Casimir bounds for Fe₁₀ as a 10-site fragment of the square lattice

All 10 sites are Fe³⁺ (s = 5/2). H = Σ J Sᵢ·Sⱼ over 13 bonds (model values, cm⁻¹):
J = 20 on 1–4, 2–3, 2–5, 3–4, 3–6, 4–7, 5–6, 5–8, 6–7, 6–9, 7–10, 8–9, 9–10
Bound E₀, the lowest of its 6.0×10⁷ energies, by splitting H into solvable pieces.

Bounds, including those in the coupled state's steps, are rounded outwards (lower ones down, upper ones up). Gaps, the slack and its shares come from the printed numbers.

If H is a sum of pieces, E₀ is at least the sum of their lowest eigenvalues. S(A) sums the spins on the sites A, so S(A)² = Σ s(s+1) + 2Σ Sᵢ·Sⱼ. Two such spins of sizes a and b, coupled to c (written a ⊗ b → c), have S(A)·S(B) = [c(c+1) − a(a+1) − b(b+1)]/2. Images are under (2 10)(3 7)(5 9).

Minimizing each bond, E₀ ≥ −13×20×(5/2)×(5/2 + 1) = −2275. That would need S₆·S(3,5,7,9) = −4×8.75 = −35, below its minimum −27.5.

A star is a site with some of its neighbours. A linear program shares the couplings among stars:
  20 S₃·S(2,4,6) ≥ −20×(5/2)×(15/2 + 1) = −425; likewise S₇·S(4,6,10)
  20 S₅·S(2,6,8) ≥ −20×(5/2)×(15/2 + 1) = −425; likewise S₉·S(6,8,10)
  20 S₁·S₄ ≥ −20×(5/2)×(5/2 + 1) = −175
So E₀ ≥ −2×425 − 2×425 − 175 = −1875. Bicliques such as S(2,6)·S(3,5) gain nothing.

Any state's mean energy bounds E₀ from above. A collinear state with 2, 4, 6, 8, 10 down satisfies every bond and gives −13×125 = −1625. In a coupled state Sᵢ acts as gᵢS(A) (projection theorem), with g = 1 at first. Joining A to B adds the energy K times the product S(A)·S(B), where K = Σ J gᵢgⱼ over the bonds between them:
  Align S(1,3,7) to 15/2: g = 1/3.
  Align S(6,8,10) to 15/2: g = 1/3.
  S(1,3,7) with S₄, 15/2 ⊗ 5/2 → 5: product (30 − 63.75 − 8.75)/2 = −21.25, K = 3×20×(1/3) = 20, energy −425; g scales by (63.75 − 21.25)/30 = 17/12 and −5/12.
  S(1,3,4,7) with S₅, 5 ⊗ 5/2 → 15/2: product (63.75 − 30 − 8.75)/2 = 12.5, K = 0, energy 0; g scales by (30 + 12.5)/63.75 = 2/3 and 1/3.
  S(6,8,10) with S₉, 15/2 ⊗ 5/2 → 5: product (30 − 63.75 − 8.75)/2 = −21.25, K = 3×20×(1/3) = 20, energy −425; g scales by (63.75 − 21.25)/30 = 17/12 and −5/12.
  S₂ with S(6,8,9,10), 5/2 ⊗ 5 → 15/2: product (63.75 − 8.75 − 30)/2 = 12.5, K = 0, energy 0; g scales by (8.75 + 12.5)/63.75 = 1/3 and 2/3.
  S(1,3,4,5,7) with S(2,6,8,9,10), 15/2 ⊗ 15/2 → 0: product (0 − 63.75 − 63.75)/2 = −63.75, K = 3×20×(17/54)×(1/3) + 3×20×(17/54)×(17/54) + 20×(1/3)×(1/3) = 3515/243, energy < −922.1.
So E₀ ≤ −2×425 − 922.1 = −1772.1, with S = 0.

method | certified E₀ | relative gap to −1811.5
13 bonds | ≥ −2275.0 | 26%
+ 34 stars | ≥ −1875.0 | 3.5%
+ 4 bicliques | ≥ −1875.0 | 3.5%
+ mixtures of S(A)², S(B)², S(A)·S(B) (0.9 s) | ≥ −1875.0 | 3.5%
SDP, ⟨O†O⟩ ≥ 0 for O linear in the spins (27 moments, <0.1 s) | ≥ −2275.1 | 26%
SDP, O quadratic (576 moments, 0.5 s) | ≥ −1813.7 | 0.12%
collinear | ≤ −1625.0 | 10%
coupled | ≤ −1772.1 | 2.2%
matrix-product state (80 multiplets kept, S = 0, 2 s) | ≤ −1811.5 | 0

Uncertified ⟨Sᵢ·Sⱼ⟩, averaged over images, in the matrix-product state (coupled state in brackets): −7.49 (−7.08) on 1–4, −7.22 (−6.50) on 2–3, −7.08 (−7.08) on 2–5, −6.69 (−7.08) on 3–4, −6.75 (−6.32) on 3–6, −6.68 (−6.89) on 5–6, −7.13 (−6.89) on 5–8. The last split's slack, −1811.5 + 1875 = 63.5, divides among its pieces by how far their means in that state (from unrounded correlations) exceed their minima:
piece | mean | minimum | share with images
20 S₁·S₄ | −149.9 | −175 | 40%
20 S₃·S(2,4,6) | −413 | −425 | 38%
20 S₅·S(2,6,8) | −417.8 | −425 | 23%
Rounding makes the shares total 101%.